Bounds on ground-state correlations in the Hubbard model with correlated hopping on the checkerboard lattice at n = 1

Spin-½ electrons move on an infinite two-dimensional lattice with sites A and B in each cell. Each cell's bonds, with the far end's cell offset in brackets, are of two types:
  α (sides): A–B, A–B(1,0), B–A(0,1), A–B(1,−1), with t = 1, κ = 0.8
  β (diagonals): A–A(1,0), B–B(0,1), with t = 0.5, κ = 0.4
Each site has six bonds.

  H = Σ_bonds [−t T_ij + κ(X_ij + X_ji)] + Σ_sites U d_i,

with T_ij = Σ_σ (c†_iσ c_jσ + h.c.), n_i = n_i↑ + n_i↓, d_i = n_i↑ n_i↓ and X_ij = Σ_σ (c†_iσ c_jσ + h.c.) n_i,−σ. Here U = 2. There is n = 1 electron per site, and e is the ground-state energy per site. What can be proved about ⟨d(A00)⟩ and ⟨S(A01)·S(B10)⟩, with S_i the spin at i, and about other local means, in any ground state averaged over the translations and point symmetries of H? Sites are named by position, so B10 is site B of cell (1,0).

Bounds and proved ranges are rounded outwards (lower ends down, upper ends up), and a tiny safety margin can shift even round values. Percentages and ratios come from the printed numbers.

Averaging also over spin rotations changes none of the means bounded here. The state's expectation values (moments) have the given density, and obey four more kinds of constraint. Minimizing and maximizing a mean over all symmetric moments that do so is a semidefinite program, whose dual certifies the range.

Positivity: ⟨O†O⟩ ≥ 0 for every O on one bond, and for all linear combinations of the following. Operators are taken from windows: those of radius 0 to 2, counted in bonds, around the sites A01 B10 A11 hold 3, 13 and 33 sites. The largest supplies c_i; b_i. That of radius 0 supplies S_i; {n_i, n_i²}; c_i c_i; c†_i c_j; c_i c_j; ñ_i c_j; S_i c_j; c†_i c_j c_j; S_i S_j; c†_i c_j c_k; S_i b_j. Here a pair i, j is a bond; a triple i, j, k is any three connected sites; ñ_i = n_i − 1; b_iσ = (2n_i,−σ − 1)c_iσ. Adjoints and all spin components are included. Positivity is also imposed for all O on the sites A01 B10 A11 B11. These involve 824 moments and give e ≥ −0.739.

Energy: a ground state lies below every trial state. Uncorrelated sites, filled at random so as to minimize just the on-site terms, have energy 0. A Hartree–Fock state in a tripled cell (local spins up to 0.39, a net spin of 0.18 per site, densities that differ by up to 0.90 on equivalent sites) gives e ≤ −0.207. Separate strips holding 7/9 of the bonds, in matrix-product states of bond dimension 120, give e ≤ −0.348. So the moments' energy is held below −0.348.

Stationarity: ⟨[H, O]⟩ = 0 for every number-conserving O. A search among O of low degree gave three independent equations with no new moments.

Stability: the state is a ground state of H − μN for some chemical potential μ, so ⟨O†[H − μN, O]⟩ ≥ 0. This is imposed for linear combinations of one-site operators from the window of radius 0. Since μ is unknown, they have to conserve N. For Hermitian O it is the sum rule ⟨[O, [H, O]]⟩ ≥ 0, and with Y_ij = Σ_σ (c†_iσ c_jσ + h.c.)(n_i,−σ − n_j,−σ)²:
  O = d(A00) gives −2.4⟨X(A00,B00)⟩ + 1.6⟨Y(A00,B00)⟩ − 0.6⟨X(A00,A10)⟩ + 0.4⟨Y(A00,A10)⟩ ≥ 0;
  O = n(A00) gives 4⟨T(A00,B00)⟩ − 6.4⟨X(A00,B00)⟩ + ⟨T(A00,A10)⟩ − 1.6⟨X(A00,A10)⟩ ≥ 0.

The table has the proved ranges as constraints are added, and then as some are weakened again.
constraints | ⟨d(A00)⟩ | ⟨S(A01)·S(B10)⟩ | seconds
single bonds and energy | 0.019 to 0.395 | −0.721 to 0.200 | <0.1
positivity and energy | 0.079 to 0.354 | −0.353 to 0.123 | 6
+ stationarity | 0.079 to 0.354 | −0.351 to 0.123 | 6
+ stability | 0.079 to 0.354 | −0.351 to 0.123 | 7
all four, with the mean-field ceiling −0.207 | 0.042 to 0.378 | −0.417 to 0.176 | 7
no energy ceiling | 0.000 to 0.501 | −0.468 to 0.250 | 5
no energy ceiling and no stability | 0.000 to 0.501 | −0.468 to 0.250 | 5
For ⟨d(A00)⟩, stationarity leaves the range as it is. With no ceiling it is 1.8 times as wide. For ⟨S(A01)·S(B10)⟩, stationarity narrows the range hardly at all. With no ceiling it is 1.5 times as wide.

With all constraints, and P_ij = c†_i↑ c†_i↓ c_j↓ c_j↑ + h.c., the proved ranges are these, beside uncertified values.
mean | bonds apart | proved range | best trial state | mean field
⟨d(A00)⟩ | 0 | 0.079 to 0.354 | 0.174 | 0.179
⟨T(A01,B10)⟩ | 1 | −0.372 to 0.698 | 0.148 | 0.109
⟨T(A00,A10)⟩ | 1 | −0.926 to 1.077 | 0.077 | 0.108
⟨S(A01)·S(B10)⟩ | 1 | −0.351 to 0.123 | −0.074 | 0.039
⟨S(A00)·S(A10)⟩ | 1 | −0.533 to 0.131 | −0.081 | 0.019
⟨n(A00) n(A10)⟩ | 1 | 0.513 to 1.483 | 0.984 | 1.024
⟨n(A01) n(B10)⟩ | 1 | 0.597 to 1.412 | 0.981 | 1.012
⟨P(A00,A10)⟩ | 1 | −0.373 to 0.466 | 0.042 | 0.007
⟨P(A01,B10)⟩ | 1 | −0.199 to 0.316 | 0.045 | 0.006

The sign of the spin correlation is left open for ⟨S(A01)·S(B10)⟩ and ⟨S(A00)·S(A10)⟩. The ranges exclude none of the mean-field values. The energy itself is known to 112% of the 0.348 gained over the uncorrelated sites: −0.739 ≤ e ≤ −0.348.